A donor in a flat parabolic wire and a perpendicular magnetic field

The confinement has ω_x = 4, and B = 4 lies along z. In effective atomic units and without spin, H = ½(p + A)² + 8x² − 1/r, with A = (0, 4x). Enclose E, the lowest level with odd parity under (x, y) → (−x, −y), in the 2D continuum.

Bounds, including intermediate ones, are rounded outwards (lower ones down, upper ones up). Gaps and percentages come from the printed numbers.

Expanded, H = H₀ − 1/r with H₀ = ½p² + 16x² + 4x p_y. Its normal modes have Ω⁴ − 32Ω² = 0, or Ω = 0 and 5.6569. So its spectrum in the sector starts at E₀ ≈ 2.828.

By the diamagnetic inequality, 0.41(p + A)² − 1/r ≥ −2/0.82. The rest of H is at least 0.9217, so E ≥ −1.5174. Giving 0.175p² to the attraction puts its level n = 3/2 at −(2/9)/0.35. Then H₀ − 0.175p² has Ω⁴ − 20.8Ω² = 0, or Ω = 0 and 4.5607, so it's at least 2.2803. Together, E ≥ 1.6453. From above, the trial function r e^(−λr) with n, m = 3/2, −1 has ⟨H⟩ = 0.5λ² − (2/3)λ − 2 + 40/λ², and λ = 3.2 gives E ≤ 4.8930.

To prove E ≥ ε, show that H − ε has no negative eigenvalue. For a share t of the kinetic energy, write H − ε = [t(p² + λ²)/2 − 1/r] + W. The bracket is diagonal in the Sturmians, which are Coulomb functions with the common exponent λ and ⟨1/r⟩ = 1. Its entries are tλn − 1, with n = radial nodes + |m| + ½, so only the first few are negative. If W ≥ 0, then W ≥ WP(PWP)⁻¹PW for any projector P (Aronszajn), and with P on a few Sturmians that leaves a finite matrix.

Now P takes all Sturmians with n ≤ N. The upper bound is Rayleigh–Ritz's in the same shells, with its own λ, and both are checked in interval arithmetic.
N | functions | λ | t | lower | upper | gap/binding | seconds, given λ
3/2 | 2 | 1.8 | 0.35 | 1.68 | 4.0 | 3.2 | 0.03
5/2 | 4 | 2.5 | 0.23 | 1.76 | 3.3 | 2.2 | 0.03
7/2 | 8 | 2 | 0.28 | 1.83 | 2.64 | 1.1 | 0.02
11/2 | 18 | 2 | 0.26 | 1.89 | 2.29 | 0.56 | 0.03
15/2 | 32 | 2 | 0.25 | 1.94 | 2.185 | 0.34 | 0.04
21/2 | 60 | 5 | 0.057 | 2.028 | 2.143 | 0.16 | 0.05
29/2 | 112 | 5 | 0.053 | 2.085 | 2.1198 | 0.049 | 0.07
41/2 | 220 | 6 | 0.036 | 2.1096 | 2.11501 | 0.0076 | 0.2
57/2 | 420 | 6 | 0.036 | 2.11420 | 2.114582 | 5.4e-4 | 0.6
73/2 | 684 | 8 | 0.021 | 2.114540 | 2.114566 | 3.6e-5 | 1
With E₀ ≈ 2.8284271, the binding energy obeys 0.713861 ≤ E₀ − E ≤ 0.713888, and relative gaps use its lower end. The earlier lower bounds fall short of the best upper one by 509% (diamagnetic inequality) and 66% (shared kinetic energy).

Keeping only the lowest angular momenta, at N = 41/2 and the same λ, with t searched afresh:
max abs(m) | its weight in ψ at N = 73/2 (uncertified) | lower | upper
1 | 0.8228 | 1.60 | 2.95
3 | 0.1277 | 1.76 | 2.46
5 | 0.0343 | 1.89 | 2.26
7 | 0.0102 | 1.96 | 2.177
9 | 0.0033 | 2.026 | 2.142

The best Ritz function's moments (uncertified), with the first trial's in brackets, are ⟨1/r⟩ ≈ 1.18 (2.13), ⟨x²⟩ ≈ 0.112 (0.244), ⟨y²⟩ ≈ 1.43 (0.244) and ⟨L_z⟩ ≈ 0.0138 (−1.00).

Varying a factor on the confining frequencies:
factor | E₀ | binding at least | at most
0.3 | 2.088 | 1.16452 | 1.16453
0.7 | 2.441 | 0.85916 | 0.85919
1 | 2.828 | 0.71386 | 0.71389
1.4 | 3.441 | 0.6070 | 0.6103

The sector's lowest level of H + gx² is concave in g, and its slope is the mean ⟨x²⟩. So the chords between lower bounds at ±g and E ≤ 2.114566 enclose that mean.
g | lower at g | lower at −g | mean ≥ | ≤
2 | 2.325632 | 1.875876 | 0.105 | 0.120
0.2 | 2.136721 | 2.092087 | 0.1107 | 0.1124
0.02 | 2.116770 | 2.112307 | 0.1102 | 0.1130